10 particles with the Coulomb repulsion 1/r in a periodic 2D cell

10 identical classical particles lie in a periodic cell of area 10, which is a square. They and their images interact by v(r) = 1/r, in a uniform neutralizing background. Enclose e₀, the least value of the energy per particle e.

Bounds, including those on the frustration, are rounded outwards (lower ones down, upper ones up). Gaps come from the printed bounds.

The edges are 3.162, 3.162, and the wave exp(2πik·x) with indices (n₁ n₂) has k² = q/10, where q = n₁² + n₂². Take Ewald's split v = s + w with s = erfc(√π r)/r, and let a hat denote the Fourier transform. Then e = b + ½ Σ s(r) + ½ Σ m ŵ(k). The first sum is over a particle's partners and images, averaged over particles, and the second over k ≠ 0, with m = |Σ exp(2πik·x)|²/100. The constant is b = [−ŝ(0) − w(0)]/2 = −2. Both sums are nonnegative, and a particle's own images give 1.42×10⁻¹⁵, so e₀ ≥ −2.0000.

A Bravais lattice fits if its reciprocal basis has integer indices with determinant ±10. The best found are:
basis | q | first three r (partners) | ½ Σ s | ½ Σ m ŵ | e, at most
(1 3) (3 −1) | 10, 10 | 1 (4), 1.414 (4), 2 (4) | 0.02493 | 0.02493 | −1.9501
(2 −2) (3 2) | 8, 13 | 0.894 (2), 1.14 (2), 1.304 (2) | 0.03253 | 0.03253 | −1.9349
(1 2) (4 −2) | 5, 20 | 0.707 (2), 1.414 (4), 1.581 (4) | 0.109 | 0.109 | −1.782
(2 0) (1 5) | 4, 26 | 0.632 (2), 1.265 (2), 1.612 (4) | 0.180 | 0.180 | −1.640
None of 304 numerical descents beats the first.

Following Delsarte and Yudin, move a function g(x) = Σ g_k cos(2πk·x)/10 from the first sum to the second. Both stay nonnegative if g lies below s summed over images and g_k ≥ −ŵ(k), and the bound rises by [g₀ − g(0)]/2. Linear programs find g, and Taylor bounds on boxes prove the inequality. Gaps are relative to the 0.0499 between b and the upper bound. Unused waves have g_k = 0, so their ½ Σ m ŵ is dropped, which is listed for the best trial on the same scale. The relaxed (dual) optimum can give an unused wave an impossible m ≤ −0.002, and the first with k² < 5.5 is named.
q up to | waves | lower bound | gap | dropped | violated | seconds
2 | 8 | −1.9927 | 85% | 50% | m(2 0) = −0.52 | 0.06
5 | 20 | −1.9805 | 61% | 50% | m(2 2) = −0.20 | 0.2
10 | 36 | −1.9656 | 31% | 1.1% | m(4 1) = −0.20 | 0.2
20 | 68 | −1.9571 | 14% | under 0.1% | m(4 3) = −0.093 | 0.1
32 | 100 | −1.9560 | 12% | under 0.1% | m(7 1) = −0.017 | 0.2
50 | 160 | −1.9560 | 12% | under 0.1% | – | 0.08
So −1.9560 ≤ e₀ ≤ −1.9501.

Some waves of the best certificate, with m averaged over those related by symmetry (uncertified; 0 means zero within the solvers' tolerance):
indices | number | q | k | ŵ | ŵ + g_k | m, relaxed | m, trial
(1 0) | 4 | 1 | 0.316 | 1.35 | 1.40 | 0 | 0
(1 1) | 4 | 2 | 0.447 | 0.586 | 0.600 | 0 | 0
(2 0) | 4 | 4 | 0.632 | 0.178 | 0.169 | 0 | 0
(2 1) | 8 | 5 | 0.707 | 0.108 | 0.0891 | 0 | 0
(2 2) | 4 | 8 | 0.894 | 0.0279 | 0.00873 | 0 | 0
(3 0) | 4 | 9 | 0.949 | 0.0183 | 0 | 0.092 | 0
(3 1) | 8 | 10 | 1.000 | 0.0122 | 0 | 0.27 | 0.50
(3 2) | 8 | 13 | 1.140 | 0.00374 | 0 | 0.36 | 0
(4 0) | 4 | 16 | 1.265 | 0.00120 | 0 | 0.24 | 0
(4 1) | 8 | 17 | 1.304 | 0.000830 | 0.00089 | 0 | 0
(4 2) | 8 | 20 | 1.414 | 0.000278 | 0.0018 | 0 | 0.50
Over all waves, and from unrounded values, the trial's ½ Σ (ŵ + g_k) m is 61% of the gap, with 60% from (4 2), and its pairs' s − g is the rest.

The infinite triangular crystal has e = −1.9605. This cell provably frustrates it, by between 0.0045 and 0.011 per particle.